Two bosons in a tilted box with a barrier, in one dimension

Two bosons (ħ = m = 1) move in the continuum between hard walls at x = ±2, in the potential v(x) = 0.05x + 0.5χ[0.75, 1.25], where χ is 1 on its interval and 0 elsewhere. They have the softened dipolar repulsion w(r) = 1/(r² + 0.5625)^(3/2). E is the lowest level, and E′ the second level.

Bounds, including those on w, one-particle levels and Onsager's cost, are rounded outwards (lower ones down, upper ones up). Gaps come from the printed numbers.

The lowest one-particle levels are:
orbital | free wavenumber | energy to first order in v | certified at least
1 | (1/4)π | 0.308 + 0.063 | 0.354
2 | (1/2)π | 1.234 + 0.119 | 1.354
3 | (3/4)π | 2.776 + 0.063 | 2.846
4 | π | 4.935 + 0.023 | 4.957
Dropping w gives E ≥ 2 × 0.354 = 0.708, and w ≥ w(4) ≥ 0.014 raises that to 0.722.

Onsager: w is positive definite, so the two particles with countercharges 0.8 and 0.8 at −0.75 and 0.5 have energy ≥ 0, self-terms included. In place of their repulsion, v gains 0.8w(|x + 0.75|) + 0.8w(|x − 0.5|), at a cost of ½(2 + 0.8² + 0.8²)w(0) + 0.64w(1.25) ≤ 4.095. The new levels give E ≥ 2 × 2.071 − 4.095 = 0.047, worse than dropping w.

A preliminary trial state gives E ≤ 1.61. Bazley's inequality w ≥ P[P(w + c)⁻¹P]⁻¹P − c holds for any projection P and shift c > 0. If P keeps the orbital products with energy under the cutoff 1.61 + c, all others stay at or above 1.61, and a finite matrix gives the bound. For the orbitals (1,1) alone, ⟨w⟩ ≈ 1.105 would become 1/0.5465 − 1 ≈ 0.830 at c = 1. The cutoff 2.61 keeps (1,1) and (1,2), where 1/(w + 1) ≈ [[0.546, −0.023], [−0.023, 0.500]]. From unrounded entries and orbital energies, H becomes [[1.5427, 0.0842], [0.0842, 2.7146]], which gives 1.536. The final trial state's main configurations in the first eight orbitals have these uncertified weights.
orbitals | energy | in that matrix's lowest state | in the final trial state
(1,1) | 2 × 0.354 = 0.708 | 0.9949 | 0.9048
(2,2) | 2 × 1.354 = 2.708 | left out | 0.0596
(1,3) | 0.354 + 2.846 = 3.200 | left out | 0.0268
(1,2) | 0.354 + 1.354 = 1.708 | 0.0051 | 0.0057
(3,3) | 2 × 2.846 = 5.692 | left out | 0.0017
(2,4) | 1.354 + 4.957 = 6.311 | left out | 0.0008
(2,3) | 1.354 + 2.846 = 4.200 | left out | 0.0003
all others | – | under 0.0005 | 0.0003

Rayleigh–Ritz gives upper bounds, and gaps are relative to w's effect, 0.895.
c | cutoff | states | lower | upper | gap | time
1 | 2.61 | 2 | 1.53 | 1.81 | 31% | 20 ms
3 | 4.61 | 5 | 1.593 | 1.619 | 2.9% | 20 ms
10 | 11.61 | 14 | 1.60243 | 1.60326 | 0.093% | 20 ms
30 | 31.61 | 39 | 1.602720 | 1.602734 | 0.0016% | 20 ms
At the fixed cutoff 11.61, c = 0.5 gives 1.59636, c = 5 gives 1.60175, c = 10 gives 1.60243 and c = 11 gives only the omitted states' 11.61 − 11 = 0.61. Altogether 1.602720 ≤ E ≤ 1.602734.

The same method encloses the other states.
state | bound without w | main orbitals and weight | lower | upper | minus E
second level | 1.708 | (1,2), 93% | 2.820928 | 2.820970 | [1.218194, 1.218250]
third level | 2.708 | (2,2), 76% | 3.479098 | 3.479146 | [1.876364, 1.876426]

Other repulsions give:
w | E | E′ − E
0.1/(r² + 0.5625)^(3/2) | [0.81774, 0.81775] | [1.01625, 1.01627]
0.25/(r² + 0.5625)^(3/2) | [0.97265, 0.97267] | [1.04346, 1.04350]
0.5/(r² + 0.5625)^(3/2) | [1.20945, 1.20947] | [1.09492, 1.09497]
1.5/(r² + 0.5625)^(3/2) | [1.90109, 1.90111] | [1.35678, 1.35685]